Order of two Bloch levels at Γ in a body-centred tetragonal lattice with space group I4mm

A particle in the infinite continuum has H = −∇² + V, with

V = −0.3 C₁ + 0.3 C₂ − 0.2 C₃
C₁ = cos x cos z + cos y cos z
C₂ = cos x sin z + cos y sin z
C₃ = cos 2z

The coordinates are the phases bᵢ·r of the conventional cell's reciprocal basis, so ∇² = ∂x² + ∂y² + 0.75∂z², with energies in units of ħ²b₁²/2m. Reciprocal vectors G = (h, j, l) have integer entries with h + j + l even, and |G|² = h² + j² + 0.75l².

At Bloch vector k = (0, 0, 0), sector A is even under (x, y, z) → (−x, y, z) and (−y, −x, z). Sector B is even under (−y, −x, z), and odd under (−x, y, z). Bound their lowest levels, E_A and E_B, and Δ = E_B − E_A.

Bounds are rounded outwards (lower ones down, upper ones up). Percentages, and bounds on Δ for this V, come from the printed numbers.

Term by term V ≥ −(0.3×2 + 0.3×2 + 0.2×1) = −1.4, and subdividing the cell proves V ≥ v = −0.927.

Sector A has symmetrized waves of kinetic energy 0, 1.75, 1.75, …, of which twelve are needed.

function | kinetic energy t | mean square
f₁ = 1 | 0 | 1
f₂ = cos x cos z + cos y cos z | 1.75 | 1/2
f₃ = cos x sin z + cos y sin z | 1.75 | 1/2
f₄ = cos x cos y | 2 | 1/4
f₅ = cos 2z | 3 | 1/2
f₆ = sin 2z | 3 | 1/2
f₇ = cos 2x + cos 2y | 4 | 1
f₈ = cos x cos y cos 2z | 5 | 1/8
f₉ = cos x cos y sin 2z | 5 | 1/8
f₁₀ = cos 2x cos 2z + cos 2y cos 2z | 7 | 1/2
f₁₁ = cos 2x sin 2z + cos 2y sin 2z | 7 | 1/2
f₁₂ = cos x cos 3z + cos y cos 3z | 7.75 | 1/2

C₁f₁ = f₂
C₂f₁ = f₃
C₃f₁ = f₅
Vf₁ = −0.3 f₂ + 0.3 f₃ − 0.2 f₅
C₁f₂ = (1/2) f₁ + f₄ + (1/2) f₅ + (1/4) f₇ + f₈ + (1/4) f₁₀
C₂f₂ = (1/2) f₆ + f₉ + (1/4) f₁₁
C₃f₂ = (1/2) f₂ + (1/2) f₁₂
Vf₂ = −0.15 f₁ − 0.1 f₂ − 0.3 f₄ − 0.15 f₅ + 0.15 f₆ − 0.075 f₇ − 0.3 f₈ + 0.3 f₉ − 0.075 f₁₀ + 0.075 f₁₁ − 0.1 f₁₂

So f₁ has energy θ = 0, and squared couplings (after normalization) w₂ = 0.3²/2 = 0.045, w₃ = 0.3²/2 = 0.045 and w₅ = 0.2²/2 = 0.02. Orthogonal to f₁ and f₂, H ≥ t + v ≥ 1.75 − 0.927 = 0.823. So E = −0.089 is a lower bound if the Schur complement of H − E on f₁ and f₂ is nonnegative. Each other function lowers that by at most the product of its couplings over t + v − E, which leaves [[a, b], [b, c]], with
a = 0.089 − 0.045/0.912 − 0.02/2.162 ≥ 0.0304
c = 0.8695 − 0.0225/1.162 − 0.0225/2.162 − 0.005625/3.162 − 0.0225/4.162 − 0.005625/6.162 − 0.005/6.912 ≥ 0.8309
|b| = |−0.15 − 0.015/2.162| ≤ 0.157
As a > 0 and ac ≥ b², E_A ≥ −0.089. From above, f₁ + u f₂ has energy (−0.3 u + 0.825 u²)/(1 + 0.5 u²), and u = 0.18 gives E_A ≤ −0.026.

Sector B starts at t = 2, 5, 5, …, of which seven are needed.

function | t | mean square
g₁ = sin x sin y | 2 | 1/4
g₂ = sin x sin y cos 2z | 5 | 1/8
g₃ = sin 2x sin y cos z + sin x sin 2y cos z | 5.75 | 1/4
g₄ = sin 2x sin y sin z + sin x sin 2y sin z | 5.75 | 1/4
g₅ = sin 2x sin y cos 3z + sin x sin 2y cos 3z | 11.75 | 1/4
g₆ = sin 2x sin y sin 3z + sin x sin 2y sin 3z | 11.75 | 1/4
g₇ = sin x sin y cos 4z | 14 | 1/8

C₁g₁ = (1/2) g₃
C₂g₁ = (1/2) g₄
C₃g₁ = g₂
Vg₁ = −0.2 g₂ − 0.15 g₃ + 0.15 g₄
C₁g₂ = (1/4) g₃ + (1/4) g₅
C₂g₂ = −(1/4) g₄ + (1/4) g₆
C₃g₂ = (1/2) g₁ + (1/2) g₇
Vg₂ = −0.1 g₁ − 0.075 g₃ − 0.075 g₄ − 0.075 g₅ + 0.075 g₆ − 0.1 g₇

Here θ = 2, and w₂ = 0.2²/2 = 0.02, w₃ = 0.15² = 0.0225 and w₄ = 0.15² = 0.0225. Keeping g₁ and g₂, with E = 1.9775 below 5 − 0.927:
a = 0.0225 − 0.045/2.8455 ≥ 0.00668
c = 1.51125 − 0.01125/2.8455 − 0.01125/8.8455 − 0.005/11.0955 ≥ 1.50557
b = −0.1
As a > 0 and ac ≥ b², E_B ≥ 1.9775. From above, g₁ + u g₂ has energy (2 − 0.2 u + 2.5 u²)/(1 + 0.5 u²), and u = 0.067 gives E_B ≤ 1.9934.

So far 2.0035 ≤ Δ ≤ 2.0824, which already puts A lower. Now let P project on a sector's n functions of least kinetic energy, listed above or not. Ritz's upper bound ignores the rest. Schur's lower bound keeps the couplings to them, but lowers V to −0.927 among them. Aronszajn's lowers W = V + 0.927 ≥ 0 to WP(PWP)⁻¹PW, and also bounds the second level, which Temple's inequality needs.

sector | n | Ritz (upper) | Schur | Aronszajn | Temple | (upper − best lower)/splitting | time
A | 1 | 0.000 | −0.107 | −0.097 | −0.134 | 4.8% | 5 ms
A | 3 | −0.050 | −0.064 | −0.063 | −0.074 | 0.64% | 5 ms
A | 7 | −0.05853 | −0.05904 | −0.05903 | −0.06012 | 0.025% | 5 ms
A | 16 | −0.0589589 | −0.0589618 | −0.0589618 | −0.0589792 | 0.00014% | 5 ms
B | 1 | 2.000 | 1.974 | 1.975 | 1.968 | 1.2% | 4 ms
B | 3 | 1.994 | 1.977 | 1.977 | 1.977 | 0.83% | 4 ms
B | 7 | 1.981335 | 1.981301 | 1.981302 | 1.981236 | 0.0016% | 4 ms

Hence 2.0402609 ≤ Δ ≤ 2.0402968, and A is lower. Among all the levels at this k (uncertified), E_A is band 1 and E_B is band 10.

First-order perturbation theory gives Δ = 2. Second order gives 0 − 0.09/1.75 − 0.02/3 ≈ −0.058095 for A, which is provably too high, by about 0.042% of |Δ|. For B it gives 2 − 0.02/3 − 0.045/3.75 ≈ 1.981333, which is inside the certified interval.

With λV in place of V, the two unrounded second-order sums predict Δ ≈ 2 + 0.03943 λ².

λ | predicted | certified Δ
−1 | 2.04 | [2.04, 2.05]
0.25 | 2.00 | [2.00, 2.01]
0.5 | 2.01 | [2.00, 2.01]
1 | 2.04 | [2.04, 2.05]
2 | 2.16 | [2.16, 2.17]
4 | 2.63 | [2.68, 2.69]